Keeping one direction of a positive remainder for a cubic potential in three dimensions

(a) A particle in three dimensions has H = −∇² + V with V = r³/4 (ħ²/2m = 1). E₀ is its lowest energy with angular momentum ℓ = 1. Compare V with a solvable potential, then improve that bound by the Cauchy–Schwarz inequality.
(b) As in (a), with ℓ = 2.

Bounds are rounded outwards (lower ones down, upper ones up). Percentages come from the rounded numbers as printed.

(a) Writing ψ = rYf(r), with Y a spherical harmonic, makes f a radial function in 5 dimensions, with ∇²f = f″ + 4f′/r and weight r⁴.

With the Coulomb potential V₀ = −6/r, H₀ has levels eₙ = −9/(n + 2)². It has φ = e^(−3r/2) at energy e₀ = −9/4 and a gap Δ = 5/4 above it. The remainder P = V − V₀ − 19/4 is nonnegative,
  r(V − V₀ − 19/4) = r⁴/4 − 19r/4 + 6 = (1/4)(r² − 17/6)² + (17/12)(r − 57/34)² + 7/612 ≥ 0
and dropping it gives E₀ ≥ −9/4 + 19/4 = 5/2.

Keep instead P ≥ |Pφ⟩⟨Pφ|/⟨P⟩ and H₀ ≥ e₀ + Δ(1 − |φ⟩⟨φ|). Their sum exceeds e₀ by at least the lower eigenvalue δ of a 2 × 2 matrix on the span of φ and Pφ, with trace Δ + ⟨P²⟩/⟨P⟩ and determinant Δ⟨P⟩. Averaging over the normalized φ², ⟨rⁿ⁺¹⟩/⟨rⁿ⟩ = (n + 5)/3, so ⟨1/r²⟩ = 3/4, ⟨1/r⟩ = 3/4, ⟨r²⟩ = 10/3, ⟨r³⟩ = 70/9 and ⟨r⁶⟩ = 5600/27. Then
  ⟨P⟩ = ⟨r³/4 − 19/4 + 6/r⟩ = 35/18 − 19/4 + 9/2 = 61/36
  ⟨P²⟩ = ⟨r⁶/16 − 19r³/8 + 3r² + 361/16 − 57/r + 36/r²⟩ = 350/27 − 665/36 + 10 + 361/16 − 171/4 + 27 = 4883/432
  trace = 5/4 + (4883/432)/(61/36) = 2899/366 and determinant = 305/144
so E₀ ≥ 5/2 + δ = 5/2 + 2899/732 − √((2899/732)² − 305/144) > 2.77. From above, φ itself gives E₀ ≤ 5/2 + 61/36 = 151/36 < 4.20.

The state f = e^(−a²r²/2) has ⟨rⁿ⁺²⟩/⟨rⁿ⟩ = (n + 5)/(2a²) and ⟨r⟩ = 8/(3√π·a), and kinetic energy 5a²/2. So ⟨H⟩ = 5a²/2 + 2/(√π·a³), which has a minimum near a = 0.925, and a = 1 gives E₀ ≤ 5/2 + 2/√π < 3.63.

So 2.77 ≤ E₀ ≤ 3.63, a gap of 24% of the height above the bottom of the well. Numerically (uncertified) E₀ ≈ 3.556. On the same scale the lower bounds 2.50 and 2.77 miss it by 30% and 22%, and the upper bounds 4.20 and 3.63 by 18% and 2.1%. The projection recovers 26% of what dropping P lost. Temple's inequality can't use this φ and this gap, because ⟨P⟩ ≥ Δ.

(b) Writing ψ = r²Yf(r), with Y a spherical harmonic, makes f a radial function in 7 dimensions, with ∇²f = f″ + 6f′/r and weight r⁶.

With the Coulomb potential V₀ = −12/r, H₀ has levels eₙ = −36/(n + 3)². It has φ = e^(−2r) at energy e₀ = −4 and a gap Δ = 7/4 above it. The remainder P = V − V₀ − 8 is nonnegative,
  r(V − V₀ − 8) = r⁴/4 − 8r + 12 = (r − 2)²(r²/4 + r + 3) ≥ 0
and dropping it gives E₀ ≥ −4 + 8 = 4.

Averaging over the normalized φ², ⟨rⁿ⁺¹⟩/⟨rⁿ⟩ = (n + 7)/4, so ⟨1/r²⟩ = 8/15, ⟨1/r⟩ = 2/3, ⟨r²⟩ = 7/2, ⟨r³⟩ = 63/8 and ⟨r⁶⟩ = 10395/64. Then
  ⟨P⟩ = ⟨r³/4 − 8 + 12/r⟩ = 63/32 − 8 + 8 = 63/32
  ⟨P²⟩ = ⟨r⁶/16 − 4r³ + 6r² + 64 − 192/r + 144/r²⟩ = 10395/1024 − 63/2 + 21 + 64 − 128 + 384/5 = 63751/5120
  trace = 7/4 + (63751/5120)/(63/32) = 81391/10080 and determinant = 441/128
so E₀ ≥ 4 + δ = 4 + 81391/20160 − √((81391/20160)² − 441/128) > 4.45. From above, φ itself gives E₀ ≤ 4 + 63/32 = 191/32 < 5.97.

The state f = e^(−a²r²/2) has ⟨rⁿ⁺²⟩/⟨rⁿ⟩ = (n + 7)/(2a²) and ⟨r⟩ = 16/(5√π·a), and kinetic energy 7a²/2. So ⟨H⟩ = 7a²/2 + 16/(5√π·a³), which has a minimum near a = 0.950, and a = 1 gives E₀ ≤ 7/2 + 16/(5√π) < 5.31.

So 4.45 ≤ E₀ ≤ 5.31, a gap of 16% of the height above the bottom of the well. Numerically (uncertified) E₀ ≈ 5.255. On the same scale the lower bounds 4.00 and 4.45 miss it by 24% and 15%, and the upper bounds 5.97 and 5.31 by 14% and 1.0%. The projection recovers 36% of what dropping P lost. Temple's inequality can't use this φ and this gap, because ⟨P⟩ ≥ Δ.